Error bounds on the quadrupole moment Θ_xx of cyclobutenedione

Cyclobutenedione, C₄H₂O₂, is the planar ring C(O)–C(O)–CH–CH, numbered 1 to 4 in that order, with O5 on C1 and O6 on C2. The ring atoms lie on a circle in the yz plane, with z pointing from its centre to the middle of C1–C2 and numbers increasing from +z towards +y, and outside bonds are radial. Its bonds, and their symmetric copies, are C1–C2 = 1.58, C2–C3 = 1.51, C3–C4 = 1.36, C1–O5 = 1.19 and C–H = 1.09 Å. Ĥ is the Coulomb Hamiltonian of 6 π electrons (36 more are frozen) in 6 orbitals: π₁² π₂² π₃² of Hartree–Fock (RHF) in cc-pVDZ, and the 3 virtual π combinations closest to the STO-3G space. Its rounded integrals define a finite-basis problem, not the continuum one. Energies are in mEh, with totals counted from E(RHF) = −302.320 Eh. The Fock levels are π₁ −612 (23% each on C1 and C2), π₂ −539 (34% each on O5 and O6), π₃ −425 (37% each on C3 and C4), π₄ 151 (33% each on C3 and C4), π₅ 177 (27% each on C1 and C2) and π₆ 392 (25% each on C1 and C2). Percentages are uncertified weights of orbitals on atoms and, below, of vectors in excitations i → a of the RHF determinant (only the largest are listed).

ψ is the lowest of 92 ¹A₁ states (in C₂v), and A is the quadrupole moment Θ_xx, ½Σq(3x² − r²) over all charges q, about the centre of nuclear charge (in ea₀²). Operators are projected on these states. Atomic orbitals are the valence STO-3G functions, projected on the active orbitals and Löwdin-orthogonalized. Enclose ⟨A⟩ in ψ from the means E, a and standard deviations σ, Δ of Ĥ, A in trial states φ: the normalized Møller–Plesset wavefunctions through a given order. A sharp floor under the second level may be used. Bounds are rounded outwards. Widths are taken from the printed bounds; other table entries, intermediate steps and diagnostics use unrounded values.

As an exception, ratios quoted in the text come from the printed numbers. Bounds on sin θ and the margin after ± are rounded up, and the worst-case cos θ down.

The one-electron matrix of A has the rounded eigenvalues −0.27, 0.4, 2.08, 3.09, 6.14, 6.17, and the nuclei and frozen electrons add −16.77. Filling the unrounded ones from either end with 3 pairs gives A₋ = −12.4 ≤ A ≤ A₊ = 14.1. Shell by shell, RHF gives −16.765 (nuclei and frozen electrons) + 2×2.431 (π₁) + 2×4.221 (π₂) + 2×2.865 (π₃) ≈ 2.27. The determinant's Δ² = 2×2.73² (π₁ → π₅) + 2×2.11² (π₂ → π₆) + 2×1.72² (π₂ → π₄) + 2×0.888² (π₃ → π₅) ≈ 5.6², and its σ² = 256² is 17% π₁ π₂ → π₅ π₆, 11% π₃² → π₄² and 10% π₁ π₂ → π₄ π₅. The second ¹A₁ level (40% π₃ → π₅), rounded down, is β = 286. A verified Cholesky factorization of Ĥ − β plus a rank-one term proves that only ψ lies below it (this step needs the whole matrix, and is not timed below).

Write ψ = φ cos θ + χ sin θ, with χ ⊥ φ. Any admixture of levels above β adds to the spread of φ's energy, so (Temple, Eckart) tan θ ≤ σ/(β − E), which for order 1 is 111.2/(286 + 60.4): at worst, sin θ = 0.3057 and cos θ = 0.9521. If B ⪰ 0 has mean b in φ, Cauchy–Schwarz gives ⟨B⟩ ≥ ⟨ψ|B|φ⟩²/b ≥ (b cos θ − Δ sin θ)²/b for a positive bracket (Weinhold). Here a = 2.23 and Δ = 5.014. For B = A + 12.4 the bracket is 14.63×0.9521 − 5.014×0.3057 = 12.40, so ⟨A⟩ ≥ −12.4 + 12.40²/14.63 ≈ −1.9. For B = 14.1 − A the bracket is 11.87×0.9521 − 5.014×0.3057 = 9.77, so ⟨A⟩ ≤ 14.1 − 9.77²/11.87 ≈ 6.1. Without Δ, the bound a ± (A₊ − A₋) sin θ = 2.23 ± 8.11 is 2.0 times as wide.

The same steps for each trial state, with the milliseconds taken to find it, give:
φ | dimension | ms | E | σ | a | Δ | sin θ ≤ | lower | upper
RHF | 1 | <0.1 | 0.0 | 256 | 2.27 | 5.60 | 0.667 | −8.9 | 12.0
order 1 | 30 | 0.2 | −60.4 | 111 | 2.23 | 5.01 | 0.306 | −1.9 | 6.1
order 2 | 87 | 0.3 | −72.3 | 57.3 | 1.98 | 4.83 | 0.158 | 0.1 | 3.8
order 3 | 92 | 0.3 | −75.3 | 31.6 | 1.83 | 4.74 | 0.0871 | 0.9 | 2.8
order 4 | 92 | 0.4 | −76.1 | 17.6 | 1.75 | 4.71 | 0.0486 | 1.26 | 2.24
order 6 | 92 | 0.5 | −76.4 | 5.13 | 1.70 | 4.68 | 0.0142 | 1.56 | 1.84
order 8 | 92 | 0.5 | −76.4 | 1.32 | 1.692 | 4.68 | 0.00364 | 1.657 | 1.726

The RHF value, 2.2687, is first excluded by order 4, and order 8 proves that correlation in this space lowers ⟨A⟩ by 0.542 to 0.612 ea₀². ⟨A⟩ is positive, as order 2 is the first to prove. The width at order 8 is 12% of 0.579, the distance from RHF's 2.269 to the uncertified true 1.690.

Diagonalization (uncertified) gives E₀ = −76.41 and ⟨A⟩ = 1.6903, and locates the slack. For some of the trial states, the table compares the bound on sin θ that an exact E₀ would allow with the true value, and then shows what the error χ is made of and how much it changes ⟨A⟩:
φ | E − E₀ | Eckart's √((E − E₀)/(β − E₀)) | true sin θ | χ | unsigned cosine of χ and (A − a)φ | linear term, sin 2θ ⟨χ, Aφ⟩ | ⟨A⟩ − a
order 1 | 16 | 0.22 | 0.15 | 67% doubles | 0.37 | −0.57 | −0.54
order 2 | 4.1 | 0.11 | 0.079 | 51% doubles | 0.39 | −0.30 | −0.29
order 3 | 1.1 | 0.056 | 0.041 | 42% doubles | 0.36 | −0.14 | −0.14
order 4 | 0.31 | 0.030 | 0.020 | 37% doubles | 0.32 | −0.062 | −0.062
order 6 | 0.023 | 0.0080 | 0.0050 | 35% doubles | 0.23 | −0.011 | −0.011

At order 2, the bound on sin θ is 2.0 times the truth: it allows for an error only 362 above E₀, while the root-mean-square excitation is 724.

With order 8's sin θ ≤ 0.00364, other observables are bounded too:
observable | range | RHF | a | Δ | lower | upper
dipole moment μ_z, Σqz over all charges q, about the centre of nuclear charge (in D) | [−22.3, 21.7] | −4.803 | −3.984 | 4.33 | −4.016 | −3.952
C3–C4 π bond order, ½(u†v + v†u) summed over spin, for their atomic p_x orbitals u and v | [−1, 1] | 0.883 | 0.8395 | 0.388 | 0.8366 | 0.8423